A correlation in the attractive lattice gas on a two-dimensional net with coordination 4

The infinite net has sites A, B, C and D in each cell (x,y). The bonds are A–B, A–C, A–D, A–D(0,−1), B–C(1,0), B–C(1,−1), B–D, C–D and their translates, where a bare letter means cell 0. Each site holds n = 0 or 1 particles. The Boltzmann weight has a factor (5/2)^(nᵢnⱼ) for each bond and (1/6)^nᵢ for each site. Bound ⟨nᵢnⱼ⟩ on sites B and D(0,−1), averaged over the lattice's symmetries, in any periodic Gibbs state.

Bounds are rounded outwards (lower ones down, upper ones up), and the gaps between them come from the printed numbers.

Averaging over lattice symmetries keeps a state Gibbs. In a Gibbs state any finite set of free sites has Boltzmann probabilities given its boundary (the Dobrushin–Lanford–Ruelle equations), but the boundary's distribution is unknown. So any quantity's average lies between its least and greatest conditional mean, and terms that average to zero by symmetry may be added to it first. The tables give these conditional means, with one boundary state for each distinct row of means, and in each ⟨X⟩ is the wanted average.

Let site 0 = A be free, with the boundary 1 = B, 2 = C, 3 = D, 4 = D(0,−1). Take X = (n₁n₄ + n₂n₄)/2, Y = n₀ and V = n₄. By symmetry ⟨Y⟩ = ⟨V⟩.
boundary | odds 0:1 | X | Y | V | X + (7/6)(Y − V)
0000 | 6:1 | 0 | 1/7 | 0 | 0.167
0001 | 12:5 | 0 | 5/17 | 1 | −0.824
0010 | 12:5 | 0 | 5/17 | 0 | 0.343
0011 | 24:25 | 0 | 25/49 | 1 | −0.571
0101 | 24:25 | 1/2 | 25/49 | 1 | −0.071
0110 | 24:25 | 0 | 25/49 | 0 | 0.595
0111 | 48:125 | 1/2 | 125/173 | 1 | 0.176
1101 | 48:125 | 1 | 125/173 | 1 | 0.676
1110 | 48:125 | 0 | 125/173 | 0 | 0.843
1111 | 96:625 | 1 | 625/721 | 1 | 87/103
X is least at 0000, 0001 and four other rows, so ⟨X⟩ ≥ 0. X + (7/6)(Y − V) is greatest at 1111, so ⟨X⟩ ≤ 87/103.

Let sites 0 = A and 1 = B be free, with the boundary 2 = C, 3 = D, 4 = D(0,−1), 5 = C(1,0), 6 = C(1,−1). Take X = n₁n₄, Y = n₀, V = n₄ and W = (n₃ + n₄)/2. By symmetry ⟨Y⟩ = ⟨V⟩ and ⟨Y⟩ = ⟨W⟩.
boundary | odds 00:01:10:11 | X | Y | V | W | X + (2/11)(Y − V) + (1/8)(Y − W) | X + (1/2)(Y − V) + (18/19)(Y − W)
00000 | 72:12:12:5 | 0 | 17/101 | 0 | 0 | 459/8888 | 0.244
00001 | 144:60:24:25 | 0 | 49/253 | 0 | 0 | 0.059 | 0.280
00011 | 288:300:48:125 | 0 | 173/761 | 0 | 0 | 0.070 | 0.329
00100 | 144:24:60:25 | 49/253 | 85/253 | 1 | 1/2 | 0.052 | −0.294
00101 | 288:120:120:125 | 245/653 | 245/653 | 1 | 1/2 | 0.246 | −0.055
00111 | 576:600:240:625 | 0.600 | 0.424 | 1 | 1/2 | 0.486 | 0.240
01000 | 288:120:120:125 | 0 | 245/653 | 0 | 1/2 | 0.053 | 0.069
01001 | 576:600:240:625 | 0 | 0.424 | 0 | 1/2 | 0.068 | 0.140
01011 | 1152:3000:480:3125 | 0 | 0.465 | 0 | 1/2 | 0.080 | 0.199
01100 | 576:240:600:625 | 0.424 | 0.600 | 1 | 1 | 0.301 | −0.155
01101 | 1152:1200:1200:3125 | 0.6477 | 0.6477 | 1 | 1 | 0.540 | 0.138
01111 | 2304:6000:2400:15625 | 0.8213 | 0.6846 | 1 | 1 | 0.725 | 0.365
10000 | 144:24:60:25 | 0 | 85/253 | 0 | 0 | 0.103 | 0.486
10001 | 288:120:120:125 | 0 | 245/653 | 0 | 0 | 0.115 | 0.543
10011 | 576:600:240:625 | 0 | 0.4238 | 0 | 0 | 0.130 | 0.613
10100 | 288:48:300:125 | 173/761 | 425/761 | 1 | 1/2 | 0.154 | 0.062
10101 | 576:240:600:625 | 0.424 | 0.600 | 1 | 1/2 | 0.364 | 0.319
10111 | 1152:1200:1200:3125 | 0.64775 | 0.64775 | 1 | 1/2 | 0.602 | 0.612
11000 | 576:240:600:625 | 0 | 0.600 | 0 | 1/2 | 0.122 | 0.395
11001 | 1152:1200:1200:3125 | 0 | 0.648 | 0 | 1/2 | 0.136 | 0.464
11011 | 2304:6000:2400:15625 | 0 | 0.6846 | 0 | 1/2 | 0.148 | 0.517
11100 | 1152:480:3000:3125 | 0.4647 | 0.7896 | 1 | 1 | 0.400 | 0.160
11101 | 2304:2400:6000:15625 | 0.685 | 0.821 | 1 | 1 | 0.630 | 0.426
11111 | 4608:12000:12000:78125 | 0.8444 | 0.8444 | 1 | 1 | 0.797 | 0.6192
X + (2/11)(Y − V) + (1/8)(Y − W) is least at 00000, so ⟨X⟩ ≥ 459/8888. X + (1/2)(Y − V) + (18/19)(Y − W) is greatest at 11111, so ⟨X⟩ ≤ 0.6192.

Let sites 0 = A, 1 = B and 2 = D be free, with the boundary 3 = C, 4 = D(0,−1), 5 = C(1,0), 6 = C(1,−1), 7 = A(0,1). Take X = (n₁n₄ + n₁n₇)/2, Y = (n₀ + n₂)/2, V = (n₄ + n₇)/2 and W = (n₃n₄ + n₃n₇)/2. By symmetry ⟨Y⟩ = ⟨V⟩ and ⟨X⟩ = ⟨W⟩.
boundary | X | Y | V | W | X + (3/7)(Y − V) + (5/16)(X − W) | X + (28/29)(Y − V) + (34/103)(X − W)
00000 | 0 | 0.21222 | 0 | 0 | 0.09095 | 0.205
00001 | 0.1258 | 0.3270 | 1/2 | 0 | 0.091 | 0.0003
00010 | 0 | 0.252 | 0 | 0 | 0.108 | 0.243
00011 | 0.2283 | 0.3777 | 1/2 | 0 | 0.247 | 0.186
00110 | 0 | 0.298 | 0 | 0 | 0.128 | 0.288
00111 | 0.339 | 0.432 | 1/2 | 0 | 0.416 | 0.385
01001 | 0.2988 | 0.4566 | 1 | 0 | 0.159 | −0.127
01011 | 0.51577 | 0.51577 | 1 | 0 | 0.469 | 0.218
01111 | 0.727 | 0.573 | 1 | 0 | 0.771 | 0.555
10000 | 0 | 0.457 | 0 | 0 | 0.196 | 0.441
10001 | 0.1748 | 0.5962 | 1/2 | 1/2 | 0.114 | 0.160
10010 | 0 | 0.516 | 0 | 0 | 0.221 | 0.498
10011 | 0.2867 | 0.6502 | 1/2 | 1/2 | 0.284 | 0.361
10110 | 0 | 0.5733 | 0 | 0 | 0.246 | 0.554
10111 | 0.385 | 0.698 | 1/2 | 1/2 | 0.434 | 0.538
11001 | 0.400 | 0.726 | 1 | 1 | 0.095 | −0.063
11011 | 0.6248 | 0.7706 | 1 | 1 | 0.409 | 0.279
11111 | 0.80631 | 0.80631 | 1 | 1 | 0.663 | 0.5554
X + (3/7)(Y − V) + (5/16)(X − W) is least at 00000, so ⟨X⟩ ≥ 0.0909. X + (28/29)(Y − V) + (34/103)(X − W) is greatest at 11111, so ⟨X⟩ ≤ 0.5554.

Using every such identity gives a linear program for the boundary states' probabilities. Each row below adds one set of free sites, which replaces any that it contains. Gaps are relative to |⟨nᵢnⱼ⟩|, which is 0.309 at the last row's midpoint.
region added | unknowns | ⟨nᵢnⱼ⟩ ≥ | ⟨nᵢnⱼ⟩ ≤ | gap | time
each single site | 22 | 0.024 | 0.476 | 146% | 0.01 s
A, D | 19 | 0.026 | 0.472 | 144% | <0.01 s
A, B | 41 | 0.248 | 0.376 | 41% | 0.01 s
D(0,−1), A | 65 | 0.249 | 0.374 | 40% | 0.02 s
A, B, D | 44 | 0.251 | 0.368 | 38% | 0.01 s
A, D, A(0,1) | 60 | 0.252 | 0.368 | 38% | 0.02 s
A, D, A(0,1), D(0,1) | 44 | 0.252 | 0.368 | 38% | 0.01 s
A, B, D, A(0,1), B(0,1) | 152 | 0.289 | 0.327 | 12% | 0.06 s
A, B, D, A(0,1), B(0,1), D(0,1) | 72 | 0.290 | 0.327 | 12% | 0.03 s
A, B, C, D, A(0,1), B(0,1), C(0,1) | 216 | 0.299 | 0.319 | 6.5% | 0.3 s

In row 9, the range is [0.065, 0.616] from one region and its own symmetries alone, [0.274, 0.353] with identities between single sites and [0.287, 0.332] with those between pairs. With the weight (5/2)^(nᵢnⱼ) changed to w^(nᵢnⱼ), row 9 gives [0.029, 0.030] at w = 4/3, [0.046, 0.050] at w = 5/3, [0.932, 0.936] at w = 4 and [0.989, 0.990] at w = 6.